Valence bonds for a Heisenberg magnet on a graph of five sites and seven bonds

Site i has spin sᵢ and spin vector Sᵢ (ħ = 1). Enclose the lowest level E₀ of total spin 1/2, for
  (a) H = 2S₁·S₂ + 2S₁·S₃ + S₁·S₄ + 2S₂·S₃ + S₂·S₄ + S₃·S₄ + 2S₄·S₅, with all spins 1/2
  (b) H = 3S₁·S₂ + S₁·S₃ + S₁·S₄ + S₂·S₃ + S₂·S₄ + 2S₃·S₄ + S₄·S₅, with all spins 1/2
  (c) H = S₁·S₂ + S₁·S₃ + 2S₁·S₄ + S₂·S₃ + 2S₂·S₄ + 2S₃·S₄ + 3S₄·S₅, with all spins 1/2

(a) Let (i j) be the singlet ↑ᵢ↓ⱼ − ↓ᵢ↑ⱼ, and let the unpaired spin point up. A basis is a = (1 2)(3 4), b = (2 3)(4 5), c = (1 2)(4 5), d = (1 4)(2 3), e = (2 5)(3 4). The operator Tᵢⱼ = ½ − 2Sᵢ·Sⱼ is 1 minus the swap, and crossed bonds reduce by (1 3)(2 4) = (1 2)(3 4) + (1 4)(2 3) and (1 3)↑₂ = (1 2)↑₃ + (2 3)↑₁. It turns a, b, c, d, e into
  T₁₂: 2a, −c, 2c, −a, −a
  T₁₃: a + d, b + c, b + c, a + d, −a − b − c − d
  T₁₄: −d, −d, a + b + c + d + e, 2d, a + b + c + d + e
  T₂₃: −d, 2b, −b, 2d, −b
  T₂₄: a + d, b + e, −a − b − d − e, a + d, b + e
  T₃₄: 2a, −e, −a, −a, 2e
  T₄₅: −c, 2b, 2c, −b, −b
Here H = 11/4 + K/2 with K = −2T₁₂ − 2T₁₃ − T₁₄ − 2T₂₃ − T₂₄ − T₃₄ − 2T₄₅, and
  Ka = −9a + 2c
  Kb = −11b + d
  Kc = a − 11c
  Kd = 2b − 9d
  Ke = 3a + 4b + c + d − 4e

The characteristic polynomial is x⁵ + 44x⁴ + 754x³ + 6256x² + 24929x + 37636 = (x + 4)(x² + 20x + 97)². The lowest root is −10 − √3 ≈ −11.7321. Hence E₀ = −9/4 − √3/2 ≈ −3.1160. The best single pairing, (1 3)(4 5), has −3, so resonance supplies about 3.7% of E₀.

(b) Here H = 5/2 + K/2 with K = −3T₁₂ − T₁₃ − T₁₄ − T₂₃ − T₂₄ − 2T₃₄ − T₄₅, and
  Ka = −12a + c
  Kb = −6b + 2c + d + e
  Kc = 2a − 10c
  Kd = 3a + b − 6d
  Ke = 3a + b − 6e

The characteristic polynomial is x⁵ + 40x⁴ + 620x³ + 4660x² + 16996x + 24072 = (x + 6)(x² + 12x + 34)(x² + 22x + 118). The factor x² + 22x + 118 first vanishes at −11 − √3 ≈ −12.73 and x² + 12x + 34 first vanishes at −6 − √2 ≈ −7.41. The lowest root is −11 − √3 ≈ −12.7321. Hence E₀ = −3 − √3/2 ≈ −3.8660. The best single pairing, (1 2)(3 4), has −15/4, so resonance supplies about 3.0% of E₀.

(c) Here H = 3 + K/2 with K = −T₁₂ − T₁₃ − 2T₁₄ − T₂₃ − 2T₂₄ − 2T₃₄ − 3T₄₅, and
  Ka = −9a + 3c
  Kb = −11b + 2d
  Kc = 2a − 11c
  Kd = 3b − 9d
  Ke = b − c − d − 8e

The characteristic polynomial is x⁵ + 48x⁴ + 906x³ + 8408x² + 38409x + 69192 = (x + 8)(x² + 20x + 93)². The lowest root is −10 − √7 ≈ −12.6458. Hence E₀ = −2 − √7/2 ≈ −3.3229. The best single pairing, (1 3)(4 5), has −3, so resonance supplies about 9.7% of E₀.